Glauber dynamics of the Ising ferromagnet in a field on the Lieb lattice

Every site of the Lieb lattice (each corner site has 4 neighbours; each edge site has 2 neighbours) has a spin + or −. A configuration's weight has a factor 2 per bond with equal spins and 2 per +. At rate 1 each site is redrawn given the rest. Bound the generator's least nonzero decay rate Δ, for all large periodic systems whose sides are multiples of 6 cells.

All bounds and ranges are rounded outwards (lower limits down, upper ones up). The percentage width comes from the printed bounds.

Dobrushin's bound. A one-site difference between two coupled copies heals at rate 1. It spreads to a neighbour no faster than its influence, the total variation by which it changes that neighbour's law. So Δ ≥ 1 − Σ influence. Throughout, outside neighbours are treated as independent, even if shared or adjacent, which only adds cases. A site's law, as one neighbour (the partner) changes, with one row for each value of its odds:
other neighbours | odds +:− without the partner | P(+) if the partner is +, − | influence
corner site:
+++ | 16:1 | 32/33, 8/9 | 8/99
++− | 4:1 | 8/9, 2/3 | 2/9
+−− | 1:1 | 2/3, 1/3 | 1/3
−−− | 1:4 | 1/3, 1/9 | 2/9
edge site:
+ | 4:1 | 8/9, 2/3 | 2/9
− | 1:1 | 2/3, 1/3 | 1/3
Here weighting corner and edge sites 17:12 multiplies each term by the neighbour's weight over the site's, and 1 − max((48/17)·1/3, (17/6)·1/3) gives Δ ≥ 1/18.

Pairs. Minus the generator is a sum H of projectors hₓ = 1 − (conditional average over site x), which commute unless adjacent, so H² ≥ H + Σ{h,h′} over bonds. Also {h,h′} ≥ −c(th + h′/t) for any t > 0, with c the two sites' maximal correlation given the rest. The largest distinct values:
their odds without each other | joint weights | c²
1:1, 1:1 | [[2,1], [1,2]] | 3²/(3·3·3·3) = 1/9
So the largest c equals the largest influence, and this gains nothing on Dobrushin.

The coefficient of h may depend on the other sites, which h leaves alone. An exact check shows {h,h′} + ah + a′h′ ≥ 0 with these a, listed by the site's odds without its partner, for partner +, −:
corner site: 16:1 → 0.19, −0.02; 4:1 → 0.26, 0.08; 1:1 → 0.31, 0.18; 1:4 → 0.23, 0.19
edge site: 4:1 → 0.38, 0.2; 1:1 → 0.57, 0.38
Over its bonds, a site's a add up, for example, to 4·0.19 = 0.76 amid ++++ (corner); −0.02 + 3·0.26 = 0.76 amid +++− (corner); 2·0.08 + 2·0.31 = 0.78 amid ++−− (corner); 3·0.18 + 0.23 = 0.77 amid +−−− (corner); 2·0.38 = 0.76 amid ++ (edge); 0.2 + 0.57 = 0.77 amid +− (edge); 2·0.38 = 0.76 amid −− (edge). The largest possible sum is 0.78, so Δ ≥ 0.22.

Clusters. A semidefinite program shares the products in H² among the bonds and the connected sets of k sites, so that each set's Σb{h,h′} + Σah is ≥ 0 for every boundary. Then Δ ≥ 1 − Σa, summed over the sets that contain a site.
k | shapes | boundary cases | Δ ≥ (each a constant) | Δ ≥ (each a depends on the neighbours) | unknowns in the latter | seconds
2 | 1 | 8 | 0.0571 | 0.240 | 12 | 0.02
3 | 2 | 27 | 0.147 | 0.300 | 40 | 0.04
4 | 2 | 40 | 0.188 | 0.328 | 60 | 0.2
5 | 4 | 88 | 0.209 | 0.366 | 110 | 3
Without the positive products of non-neighbours, k = 5 gives 0.257.

Upper bound. Δ ≤ ⟨H²⟩/⟨H⟩ for any test function. Take Σεₓuₓ, with u = 1, −1 on +, − and ε of one sign, of size 3:2 on corner and edge sites. With dₓ = hₓuₓ, the ratio is 1 + 2Σ_bonds Re(ε*ε′)⟨dd′⟩/Σ_sites |ε|²⟨d²⟩. Each average lies between its extremes over all boundary conditions of a surrounding patch:
patch | ⟨d²⟩ corner | ⟨d²⟩ edge | ⟨dd′⟩ | Δ ≤
6 sites (0.01 s) | 0.282 to 0.586 | 0.458 to 0.797 | −0.181 to −0.064 | 0.737
10 sites (0.02 s) | 0.294 to 0.52 | 0.482 to 0.613 | −0.137 to −0.068 | 0.660
14 sites (0.04 s) | 0.3 to 0.467 | 0.485 to 0.586 | −0.124 to −0.07 | 0.623
20 sites (0.9 s) | 0.309 to 0.384 | 0.488 to 0.548 | −0.102 to −0.072 | 0.560
Per cell, the last is 1 + (−48·0.072)/(9·0.384 + 8·0.548). So 0.366 ≤ Δ ≤ 0.560, a width of 35% of the upper bound.